Partition function of an Ising ferromagnet on a bipyramid over a 9-gon

Spins σ = ±1 on sites a to k have H = −ΣJσσ′ over 27 bonds.
J = 1: ab, ac, ad, ae, af, ag, ah, ai, aj, bc, bj, bk, cd, ck, de, dk, ef, ek, fg, fk, gh, gk, hi, hk, ij, ik, jk
Bound ln Z at kT = 2.

Bounds are rounded outwards (lower ones down, upper ones up), and the gaps between them come from the printed numbers.

As a trial state, keep only the tree af, bk, ck, dk, ef, fk, gk, hk, ik, jk. Correlations multiply along it, with t = tanh(1/2) = 0.4621, so the other bonds' J⟨σσ⟩ are: ab via fk, t³; ac via fk, t³; ad via fk, t³; ae via f, t²; ag via fk, t³; ah via fk, t³; ai via fk, t³; aj via fk, t³; bc via k, t²; bj via k, t²; cd via k, t²; de via kf, t³; ek via f, t²; fg via k, t²; gh via k, t²; hi via k, t²; ij via k, t². Gibbs–Bogoliubov adds (9t² + 8t³)/T to 11 ln 2 + 10 ln cosh(1/2), so ln Z ≥ 10.181. Retuning the tree's correlations gives 14.343, with fk moving most, to over 0.9999.

If a random tree contains each bond with probability ρ, then H is the mean of tree models with couplings J/ρ, and convexity bounds ln Z from above. With the three trees
af, ag, ai, bj, bk, cd, dk, ek, gk, hk
ad, ah, bc, cd, de, ef, fk, gh, ik, jk
ab, ac, ae, aj, ck, de, fg, gk, hi, ij
equally likely, ln Z ≤ 11 ln 2 + 8 ln cosh(3/2) + 2 ln cosh(3/4) ≤ 14.985. Over all 632,025 spanning trees, ρ is the effective resistance: about 0.34 on ab, ac, ad, ae, af, ag, ah, ai, aj, bk, ck, dk, ek, fk, gk, hk, ik, jk; 112/265 on bc, bj, cd, de, ef, fg, gh, hi, ij. The unrounded values give 14.865.

Any n sites can hold Σρ ≤ n − 1, and within that limit the best ρ evens out |J|/ρ. The densest part is the whole graph, with Σ|J| = 27 for ten tree bonds. So ln Z ≤ 11 ln 2 + 10 ln cosh(27/20) ≤ 14.844, whatever the signs.

Splitting Z by the relative signs of some spins merges them into one, which feels the sum of their fields. Each line bounds one branch's ln Z with its own best ρ, after any constant ΣJσσ′/T among the merged spins.
a = k: field 2b + 2c + 2d + 2e + 2f + 2g + 2h + 2i + 2j; 10 ln 2 + 9 ln cosh(3/2) ≤ 14.63044
a = −k: field 0; 10 ln 2 + 8 ln cosh(9/16) ≤ 8.13550
a = k = b: field 3c + 2d + 2e + 2f + 2g + 2h + 2i + 3j; 1 + 9 ln 2 + 8 ln cosh(25/16) ≤ 14.538
a = k = −b: field c + 2d + 2e + 2f + 2g + 2h + 2i + j; −1 + 9 ln 2 + 6 ln cosh(17/12) + 2 ln cosh(1) ≤ 10.790
a = −k = b: field c + j; 9 ln 2 + 8 ln cosh(9/16) ≤ 7.443
a = −k = −b: field −c − j; 9 ln 2 + 8 ln cosh(9/16) ≤ 7.443
a = k = b = f: field 3c + 2d + 3e + 3g + 2h + 2i + 3j; 2 + 8 ln 2 + 3 ln cosh(5/3) + 4 ln cosh(13/8) ≤ 14.4505
a = k = b = −f: field 3c + 2d + e + g + 2h + 2i + 3j; 8 ln 2 + 5 ln cosh(3/2) + 2 ln cosh(1) ≤ 10.6900
a = k = −b = f: field c + 2d + 3e + 3g + 2h + 2i + j; 8 ln 2 + 5 ln cosh(3/2) + 2 ln cosh(1) ≤ 10.6900
a = k = −b = −f: field c + 2d + e + g + 2h + 2i + j; −2 + 8 ln 2 + 2 ln cosh(5/4) + 5 ln cosh(1) ≤ 6.9856
a = −k = b = f: field c + e + g + j; 8 ln 2 + 3 ln cosh(2/3) + 4 ln cosh(5/8) ≤ 6.9028
a = −k = b = −f: field c − e − g + j; 8 ln 2 + 3 ln cosh(2/3) + 4 ln cosh(5/8) ≤ 6.9028
a = −k = −b = f: field −c + e + g − j; 8 ln 2 + 3 ln cosh(2/3) + 4 ln cosh(5/8) ≤ 6.9028
a = −k = −b = −f: field −c − e − g − j; 8 ln 2 + 3 ln cosh(2/3) + 4 ln cosh(5/8) ≤ 6.9028
The table sums Z over these branches and those of further splits, giving each its own retuned tree for the lower bound. The spins are picked greedily for the upper bound, in an untimed search. Gaps are relative to ln Z − 11 ln 2, which by enumeration is 6.754.
spins merged | ln Z ≥ | ln Z ≤ | gap | time
ak | 14.364 | 14.632 | 4.0% | 0.08 s
akb | 14.367 | 14.563 | 2.9% | 0.2 s
akbf | 14.370 | 14.499 | 1.9% | 0.3 s
akbfh | 14.373 | 14.447 | 1.1% | 0.4 s
akbfhd | 14.377 | 14.401 | 0.36% | 0.7 s
akbfhdi | 14.379 | 14.380 | 0.015% | 0.08 s

Of 18 rings of 3 bonds, none is frustrated; of 54 rings of 4 bonds, none is frustrated. Enumeration gives the levels −27 (×2), −19 (×18), −15 (×18), −11 (×72), … and ln Z = 14.379. Bethe's choice ρ = 1 gives 10.868, which the bounds already show to be too low. At other temperatures, without branching, ln Z is bounded as follows.
T | tree ≥ | exact | reweighted ≤
8 | 7.73 | 7.89 | 8.19
4 | 8.65 | 9.03 | 9.75
1 | 27.69 | 27.70 | 27.74
1/2 | 54.69 | 54.69 | 54.70